Delsarte–Yudin and Cohn–Woo three-point bounds for 33 particles on the sphere S³ with the Riesz repulsion 1/r⁶

N = 33 classical particles lie on the unit sphere in ℝ⁴, and r is the chord between two. The energy E sums 1/r⁶ over all 528 pairs, and E₀ is its minimum.

Bounds are rounded outwards (lower ones down, upper ones up). The percentages that pairs and triples leave or close come from the printed bounds, and shares of the slack are rounded so that they add up.

With t = x·y = 1 − r²/2, a pair has f(t) = 1/(2 − 2t)³. The zonal polynomials of S³ are P₁ = t, P₂ = (4t² − 1)/3, P₃ = 2t³ − t, P₄ = (16t⁴ − 12t² + 1)/5, P₅ = (16t⁵ − 16t³ + 3t)/3, P₆ = (64t⁶ − 80t⁴ + 24t² − 1)/7, … By the addition theorem, each structure factor S_k = 1 + (2/33) Σ_pairs P_k(t) is a sum of squares. For h = Σ c_k P_k,
E = 544.5 c₀ − 16.5 h(1) + Σ_pairs (f − h) + 16.5 Σ_(k≥1) c_k S_k,
so E₀ ≥ 544.5 c₀ − 16.5 h(1) if h ≤ f and c₁, c₂, … ≥ 0.

Where should h touch f? The uniform moments are ⟨t^j⟩ = 0, 1/4, 0, 1/8, 0, 5/64, 0, … If S₁ to S_m vanished, a particle's 32 partners would have Σ t^j = 33⟨t^j⟩ − 1 = −1, 29/4, −1, 25/8, −1, 101/64, −1, … up to j = m. Rule m, the Gauss or Radau quadrature for these sums, puts w partners at each root t of a polynomial. As f's derivatives are nonnegative, its Hermite interpolant there is an h ≤ f. Each has c_k ≥ 0, and proves E₀ ≥ 16.5 Σ w f. The last column is the rule's own 1 + Σ w P_(m+1)(t), which no real configuration can make negative. All entries are calculated from the unrounded t and w.
m | polynomial | t (w) | f(t) | lower bound | S_(m+1)
1 | 32t + 1 | −1/32 (32) | 0.1140 | 60 | −9.6
2 | (t + 1)(124t − 25) | −1 (6.2), 0.202 (25.8) | 0.01563, 0.2456 | 106 | −10
3 | 112t² + 12t − 25 | −0.529 (15.25), 0.422 (16.75) | 0.03497, 0.6470 | 187 | −4.5
4 | (t + 1)(150t² − 26t − 25) | −1 (2.08), −0.331 (16.78), 0.504 (13.14) | 0.01563, 0.05305, 1.024 | 237.4 | −3.8
5 | 38t³ + 12t² − 15t − 2 | −0.749 (6.67), −0.126 (14.85), 0.559 (10.48) | 0.02336, 0.08762, 1.457 | 276.0 | −0.74
6 | (t + 1)(208t³ + 42t² − 78t − 7) | −1 (0.52), −0.680 (7.31), −0.087 (14.06), 0.566 (10.11) | 0.01563, 0.02634, 0.09721, 1.528 | 280.7 | 2.8
At m = 7, 48t⁴ + 160t³ + 24t² − 60t − 7 has a root outside (−1, 1). Rule 6 has S₈ = 4.5, S₉ = −1.9, S₁₀ = 0.068, S₁₁ = 1.0, S₁₂ = 1.3. Imposing S_k ≥ 0 up to k = 22 gives 282.85.

For an explicit h of degree 5, round the nodes to −0.75, −0.75, −0.15, −0.15, 0.55, 0.55 (doubled where h is tangent). Calculated unrounded and shown to 4 decimals, f's divided differences are
order 0: 0.0233, 0.0233, 0.0822, 0.0822, 1.3717, 1.3717
order 1: 0.04, 0.0981, 0.2144, 1.8422, 9.1449
order 2: 0.0969, 0.1938, 2.3254, 10.4325
order 3: 0.1616, 1.6397, 11.5815
order 4: 1.137, 7.6475
order 5: 5.0081
h = 0.0233 + 0.04(t + 0.75) + 0.0969(t + 0.75)² + 0.1616(t + 0.75)²(t + 0.15) + 1.137(t + 0.75)²(t + 0.15)² + 5.0081(t + 0.75)²(t + 0.15)²(t − 0.55)
= 0.101 + 0.0484t − 0.2964t² + 2.4336t³ + 7.3971t⁴ + 5.0081t⁵
= 0.9515 + 2.8302 P₁ + 3.9386 P₂ + 3.7208 P₃ + 2.3116 P₄ + 0.939 P₅.
Here f − h = (t + 0.75)²(t + 0.15)²(t − 0.55)² f⁽⁶⁾(ξ)/720 ≥ 0, h(1) = 14.6917 and E₀ ≥ 275.

Could real particles follow rule 6? Call its shells A, B, C, D. The polynomials ℓ_a = Σ ℓ_ak P_k that are 1 on shell a and 0 on the others are −0.0368 − 0.2737 P₁ − 0.3316 P₂ − 1.0947 P₃, 0.3426 − 0.1182 P₁ + 1.6561 P₂ + 2.1169 P₃, 0.3009 − 0.6492 P₁ − 2.3645 P₂ − 1.4144 P₃, 0.3933 + 1.0411 P₁ + 1.04 P₂ + 0.3922 P₃. Sums of their products would be uniform averages, so a pair in shell c, at t, would carry 33 Σ ℓ_ak ℓ_bk P_k(t)/n_k − ℓ_a(1)δ_bc − ℓ_b(1)δ_ac triangles with the other sides a and b, where n_k = 1, 4, 9, 16 counts harmonics. The table uses the unrounded t and ℓ, and takes each triangle on one of its sides.
ab on c | Gram determinant | count
AA on A | −4 | 0.832
AB on A | −2.824 | −1.915
AC on A | −1.182 | 1.977
AD on A | −0.188 | −1.373
BB on A | −1.852 | 4.572
BC on A | −0.59 | −5.413
BD on A | −0.013 | 10.065
CC on A | −0.031 | 15.885
CD on A | −0.229 | 1.609
DD on A | −1.281 | −0.189
BB on B | −1.019 | −0.878
BC on B | −0.014 | 2.711
BD on B | 0.278 | 4.15
CC on B | 0.511 | 6.65
CD on B | 0.277 | 5.082
DD on B | −0.539 | 0.163
CC on C | 0.976 | 4.669
CD on C | 0.673 | 4.342
DD on C | 0.296 | 3.069
DD on D | 0.402 | 4.739
The count is negative for AB on A, AD on A, BC on A, DD on A and BB on B. The count is positive, although a negative determinant forbids the triangle, for AA on A, AC on A, BB on A, BD on A, CC on A, CD on A, BC on B and DD on B.

For three distinct particles x, y, z let u = x·y, v = x·z, p = y·z − uv and q = (1 − u²)(1 − v²). The zonal polynomials of the azimuths about x become Q₀ = 1, Q₁ = p, Q₂ = (3p² − q)/2, Q₃ = (5p³ − 3pq)/2, Q₄ = (35p⁴ − 30p²q + 3q²)/8, Q₅ = (63p⁵ − 70p³q + 15pq²)/8, … Averaged over triples, M_k[i, j] = 31⟨u^i v^j Q_k⟩ + ⟨u^(i+j) (1 − u²)^k⟩ is positive semidefinite, by the same addition theorem, and the Gram determinant requires q ≥ p². A semidefinite program adds this up to total degree D, and interval arithmetic verifies its bound.
D | moments | nearest shells t (w) with w > 0.06, uncertified | lower bound | seconds
12 | 101 | …, −0.7 (4.5), −0.31 (5.5), −0.02 (10.3), 0.45 (0.3), 0.57 (9.6) | 283.21 | 1.5
14 | 146 | …, −0.28 (6.1), −0.07 (6.4), 0.09 (3.5), 0.56 (5.2), 0.59 (4.5) | 284.84 | 2.0
16 | 203 | …, −0.17 (8.1), 0.06 (5.5), 0.31 (0.3), 0.57 (8.7), 0.61 (0.8) | 285.44 | 7.0

The best of 1000 numerical descents has, numerically, 5 kinds of site (12 + 8 + 6 + 6 + 1), with t from −0.91 to 0.612. Its verified energy gives 285.44 ≤ E₀ ≤ 292.07. Pairs alone leave 3.2% of the upper bound. Triples close 3.9% of that at D = 12, 21.6% at D = 14 and 28.1% at D = 16, leaving 2.3%.

At D = 14 the gain over pairs (uncertified) falls to 88% without M₀, 13% without M₁, 53% without M₂, 42% without M₃ and 87% without M₅. It stays above 95% without any one of q ≥ p² and M₄. These tests don't cover the other constraints. At D = 16, S₁ to S₁₀ are 0, 0.00034, 0.00013, 0.00043, 0.0047, 0.033, 3.5, 2.1, 0.25, 0.31 in the relaxed optimum (where 0 means under 10⁻⁴) and 6.1×10⁻⁵, 0.00031, 0.0052, 0.016, 0.013, 0.14, 3.5, 1.8, 0.13, 0.90 in the trial. On the trial, the certificate's slack comes from penalized triangles (60%), M₂ (11%), M₄ (11%), M₃ (6%) and smaller terms (12%). No pair's slack can exceed the gap, so interval bounds on it show that a ground state has every r ≥ 0.56.